Temple's bound with a proved gap for a 12-site piece of the triangular lattice in the Hubbard model

The sites, with one orbital each, lie on a triangular grid:

 1   2   3   4
   5   6       7   8
         9  10  11  12

The 18 nearest-neighbour bonds are 1–2–3–4, 5–6, 7–8, 9–10–11–12, 1–5, 2–5, 2–6, 3–6, 4–7, 6–9, 7–10, 7–11, 8–11 and 8–12. The Hamiltonian is H = −t Σ hᵢⱼ + U Σ nᵢ↑nᵢ↓, where hᵢⱼ = Σσ (c†ᵢσ cⱼσ + h.c.) hops along a bond. Here t = 1 and U = 8, so energies are in units of t.

With four electrons and total spin 0, this finite lattice model has 1,716 multiplets, with energies E₀ ≤ E₁ ≤ …. We bound E₀ from both sides, using only products of the Hamiltonian with vectors.

Bounds are rounded outwards: lower ones (including Temple's ρ) down, and upper ones (the mean energies) up. Differences and percentages come from the printed numbers.

Temple's inequality says that a state with mean energy m and variance σ² gives E₀ ≥ m − σ²/(ρ − m), provided that m < ρ ≤ E₁. It follows from ⟨(H − E₀)(H − ρ)⟩ ≥ 0. A Ritz value for E₁ is an upper bound, so it can't serve as ρ. But the repulsion is positive, so no level Eⱼ falls as U grows, and at U = 0 all are known. The one-electron levels are −3.1819, −2.9413, −1.2470, −1.0771, −0.5526, 0.4450, 0.5936, 0.8668, 1.4840, 1.5884, 1.8019 and 2.2203. Listing their occupations from the lowest up, the free singlets begin:

level | occupations | energy
E₀ | 22 | −12.2464
E₁ | 211 | −10.5521
E₂ | 2101 | −10.3822
E₃ | 121 | −10.3115
E₄ | 1201 | −10.1416
E₅ | 21001 | −9.8577
E₆ | 12001 | −9.6171

The free E₁ gives ρ = −10.553, but at U = 8 the best trial state has m = −10.621663, which leaves little room. So start from E₆ ≥ −9.618 and raise U in steps, with the start and the steps planned from the numerical low spectrum up to the final U. Eⱼ ≥ x means that at most j levels lie below x, so finding i of them in a window under x leaves at most j − i below the window, there and at all larger U. Residuals verify each value to 10⁻⁴ (0.03 s in all, without the planning).

U | known | eigenvalues found below that | conclusion
0.55 | E₆ ≥ −9.618 | −9.6373 | E₅ ≥ −9.638
1.65 | E₅ ≥ −9.638 | −9.6483, −9.7714 | E₃ ≥ −9.772
2.6 | E₃ ≥ −9.772 | −9.7904, −9.8121 | E₁ ≥ −9.813

So ρ = −9.813 is valid at U = 8, whereas such a chain from E₄ or E₅ is estimated to end near −10.41 or −10.26. The trial states are Lanczos vectors grown from the free ground singlet, which has Σ⟨nᵢ↑nᵢ↓⟩ = 2×0.01039 + 2×0.07926 + 2×0.01929 + 2×0.00177 + 2×0.03747 + 2×0.05858 = 0.41352, and so m ≈ −12.2464 + 8×0.41352. The tridiagonal matrix begins with −8.94, 3.43, 12.64, −0.65, 5.04 on its diagonal and 4.57, 4.98, 8.40, 3.88 beside it. Lehmann's bound is Temple's for the vector of the same Krylov space that makes it highest. Widths are shares of the 1.68 that m gains in all.

Lanczos steps | m ≥ E₀ | σ² | ρ − m | Temple | width | Lehmann | width
0 | −8.938 | 20.9 | −0.875 | no bound | – | no bound | –
1 | −10.442 | 2.43 | 0.629 | −14.4 | 236% | −14.1 | 218%
2 | −10.554 | 0.360 | 0.741 | −11.04 | 29% | −10.98 | 25%
3 | −10.607 | 0.117 | 0.794 | −10.76 | 9.1% | −10.72 | 6.7%
4 | −10.616 | 0.0274 | 0.803 | −10.651 | 2.1% | −10.642 | 1.5%
6 | −10.62064 | 0.00467 | 0.80764 | −10.6265 | 0.35% | −10.6241 | 0.21%
8 | −10.62149 | 0.00119 | 0.80849 | −10.6230 | 0.090% | −10.62220 | 0.042%
10 | −10.621647 | 0.000168 | 0.808647 | −10.62186 | 0.013% | −10.62176 | 0.0067%
12 | −10.621663 | 0.000015 | 0.808663 | −10.621682 | 0.0011% | −10.621675 | 0.00071%

Taking E₀ ≈ −10.621663, after two steps the upper bound is off by 0.068 and Temple's by 0.42. The inequality allows the admixed states to sit at ρ, 0.809 above E₀, while their typical excitation energy σ²/(m − E₀) is 0.360/0.068 ≈ 5.3. The numerical E₁ ≈ −9.282 in place of ρ would narrow Temple's last bracket by a factor of 1.66. Temple's last bound is −10.621682, and Lehmann's best gives −10.621675 ≤ E₀ ≤ −10.621663. This singlet is nondegenerate, with the next at least 0.808663 higher.